The magnetization curve of the spin-(½, 3/2) Heisenberg comb

Each cell n ∈ ℤ has spins aₙ and bₙ of lengths ½ and 3/2 (ħ = 1), and

H = H₀ − h Sᶻ_total, with H₀ = Σₙ [aₙ·aₙ₊₁ + aₙ·bₙ].

Bound M, the ground state's Sᶻ per cell, for h ≥ 0.

Bounds on energies, M and h are rounded outwards (lower ones down, upper ones up). Widths come from the printed bounds.

Let e(h) be the ground-state energy per cell. At h = 0.9, the translates of

K = 0.6 a₁·a₂ + 0.4 a₂·a₃ + 0.3 a₁·b₁ + 0.7 a₂·b₂ − 0.3 aᶻ₁ − 0.7 aᶻ₂ + 0.1 aᶻ₃ − 0.3 bᶻ₁ − 0.6 bᶻ₂

add up to H. The lowest sectors of K begin at −1.918 for total Sᶻ = ½ (26 states), −2.190 for 3/2 (20), −2.2164 for 5/2 (12) and −2.055 for 7/2 (5). So e(0.9) ≥ −2.217.

Below, L ≤ e comes in the same way from clusters of up to seven spins, with the best added operator that cancels between translates. These are separate certificates, which are not printed, and L(0.9) = −2.1748 improves on the bound from K. A matrix-product state with ⟨H₀⟩ ≤ ε and magnetization m (both rounded safely) gives e ≤ U = ε − hm, rounded up. Reversing all spins shows that M ≥ 0 for h > 0. A ground state at h is a trial state at h′, so (h′ − h)M ≤ U(h) − L(h′), and the best h′ on each side gives the last column. A cluster certificate proves M = 2 for h > 3.733.

h | ε | m | U | L | proved M
0 | −1.4043 | 0 | −1.4043 | −1.414 | within ±0.58
0.3 | −1.2714 | 1 | −1.5714 | −1.5756 | 0.52 to 1.01
0.6 | −1.2714 | 1 | −1.8714 | −1.875 | 0.986 to 1.012
0.9 | −1.2714 | 1 | −2.1714 | −2.1748 | 0.99 to 1.17
1.2 | −1.0335 | 1.2211 | −2.4988 | −2.52 | 1.08 to 1.38
1.5 | −0.851 | 1.3577 | −2.8875 | −2.912 | 1.22 to 1.51
1.8 | −0.7151 | 1.4406 | −3.3081 | −3.347 | 1.32 to 1.56
2.1 | −0.6006 | 1.4995 | −3.7495 | −3.796 | 1.39 to 1.61
2.4 | −0.4855 | 1.5507 | −4.2071 | −4.246 | 1.43 to 1.65
2.7 | −0.3514 | 1.6033 | −4.6803 | −4.71 | 1.48 to 1.72
3 | −0.1843 | 1.6618 | −5.1697 | −5.197 | 1.53 to 1.78
3.3 | 0.0439 | 1.7341 | −5.6786 | −5.71 | 1.61 to 1.86
3.6 | 0.4317 | 1.8459 | −6.2135 | −6.234 | 1.69 to 1.96
3.9 | 1 | 2 | −6.8 | −6.8 | 2

The trial energy −1.2714 − h exceeds L(0.3) by at most 0.0042 and L(0.9) by at most 0.0034, so 1 − 0.0042/(h − 0.3) ≤ M ≤ 1 + 0.0034/(0.9 − h) in between. For 0.45 ≤ h ≤ 0.75, this keeps M within 0.972 to 1.023, where 1 is 1/2 of saturation. The trial state at h = 0.3 has, averaged over n, ⟨aᶻₙ⟩ = −0.145, ⟨bᶻₙ⟩ = 1.145, ⟨aₙ·aₙ₊₁⟩ = −0.119 and ⟨aₙ·bₙ⟩ = −1.153.

At h = 0.6, the rows 0.3 and 0.9 give (−1.5756 + 1.8714)/0.3 ≤ M ≤ (−1.8714 + 2.1748)/0.3. That interval depends on the cluster (a run of sites in the order a₁, b₁, a₂, …) as follows. The row a₁…a₃ beats the −2.217 of K on the same cluster, because K has only simple weights and no other added operator.

best of up to three clusters of each length, by the sum of both L | L(0.3) | L(0.9) | M(0.6) | width, as a part of saturation | time
a₁b₁a₂ | −1.678 | −2.302 | 0.64 to 1.44 | 40% | 0.1 s
a₁…b₂ | −1.65 | −2.25 | 0.73 to 1.27 | 27% | 0.2 s
a₁…a₃ | −1.589 | −2.186 | 0.94 to 1.05 | 5.5% | 0.4 s
b₁…a₄ | −1.5807 | −2.1807 | 0.969 to 1.031 | 3.1% | 1 s
first table (up to 7 spins) | −1.5756 | −2.1748 | 0.986 to 1.012 | 1.3% | 7 s

The rounded table can't prove an exactly flat plateau, but it limits how wide one can be. A state of magnetization M has ⟨H₀⟩ ≥ L + hM for every row of the first table. To be a ground state it must lie at or below every trial energy, which is possible only between the fields listed here for chosen values of M.

M | ⟨H₀⟩ ≥ | lowest h | highest h
0 | −1.414 | 0 | (−1.2714 + 1.414)/1 ≤ 0.15
1 | −1.2748 | (−1.2748 + 1.4043)/1 ≥ 0.12 | (−1.0335 + 1.2748)/(1.2211 − 1) ≤ 1.10